The best order of 5 unequal ions on a ring

5 classical particles move on a circle of radius 1: 2 of kind A (charge q = 2), 1 of kind B (charge q = 3), 1 of kind C (charge q = 4) and 1 of kind D (charge q = 9). A pair at chord distance r adds qq′/r. Find the order in the ground state, and enclose its energy E₀.

Bounds, including the cost of other orders, are rounded outwards (lower ones down, upper ones up), and the closest rival's energy down and its slack up. Percentages come from the printed bounds.

Clusters first. Each pair is best off diametrically opposite, which gives AA 1 × 2, AB 2 × 3, AC 2 × 4, AD 2 × 9, BC 1 × 6, BD 1 × 13.5, CD 1 × 18. So E₀ ≥ 71.5. The sum of a triple's three such pair energies has the minimum (certified as below) AAB 9.206 (×1), AAC 11.437 (×1), AAD 22.265 (×1), ABC 14.893 (×2), ABD 28.524 (×2), ACD 34.671 (×2), BCD 42.503 (×1). Each pair lies in 3 triples, and dividing the total by 3 gives E₀ ≥ 80.52. The 5 clusters of 4, divided by 3, give 87.70.

In a fixed cyclic order a pair's angle θ stays between 0 and 2π, and with r = 2 sin(θ/2) its energy has a second derivative of at least (1/8)qq′. Under shifts δ with Σqδ = 0, the pairs' Taylor terms ½ × (1/8)qq′(δ − δ′)² add up to (5/4)Σqδ², as Σq = 20. So trial angles with net torques G (per radian) bound their whole order by E ≥ E_trial − Σ (1/5)G²/q. Take ABCAD at 0, 56, 125, 188, 274 degrees. For each later particle, a row gives the distance, the pair energy and the torque on that particle, each calculated from the angles.
A₁ | 0.939, 6.3902, 6.009 | 1.774, 4.5095, 1.174 | 1.995, 2.0049, −0.07 | 1.364, 13.1965, −7.076
B₂ | 1.133, 10.5931, 7.707 | 1.827, 3.2839, 0.731 | 1.891, 14.2779, −2.458
C₃ | 1.045, 7.6555, 6.246 | 1.927, 18.6794, 2.59
A₄ | 1.364, 13.1965, 7.076
particle | G | slack
A₁ | −0.037 | 0.00014
B₂ | 0.029 | 5.6×10⁻⁵
C₃ | 0.045 | 0.00010
A₄ | −0.169 | 0.0029
D₅ | 0.132 | 0.00039
The rows' pair energies sum to 26.1011 + 28.1549 + 26.3349 + 13.1965. The minimum for ABCAD is therefore in [93.7838, 93.7874].

trial for ABCAD | lower | upper | gap/E₀
equal spacing | 87.4 | 95.4 | 8.5%
equilibrium rounded to 5° | 93.70 | 93.82 | 0.13%
equilibrium rounded to 1° | 93.7838 | 93.7874 | 0.0038%
equilibrium rounded to 0.1° | 93.78663 | 93.78675 | 0.00013%
Measured from the final upper bound, the cluster bounds leave 24%, 14% and 6.5%.

The closest rival, ABDAC, taken at 0, 55, 150, 237, 299, has the torques −0.181, 0.088, 0.159, −0.218, 0.153, so it can't go below its energy less its slack, 93.8780 − 0.0103 = 93.8677. Certifying all 6 orders (up to rotation and reflection) at their equilibria, in interval arithmetic, took under 0.01 s.
rank | order | spacings, each to the nearest degree | E, at least
1 | ABCAD | 56, 69, 63, 86, 86 | 93.78672
2 | ABDAC | 55, 95, 86, 62, 61 | 93.8764
3 | AACBD | 48, 61, 70, 96, 85 | 93.905
4 | ABACD | 55, 54, 61, 103, 86 | 94.008
5 | AABCD | 48, 54, 69, 104, 85 | 94.045
6 | AABDC | 47, 54, 95, 103, 61 | 94.149
The first equilibrium's energy is at most 93.78673. So 93.78672 ≤ E₀ ≤ 93.78673, and the ground state is ABCAD. Any inequivalent order costs at least 0.089 more, about 0.095% of E₀.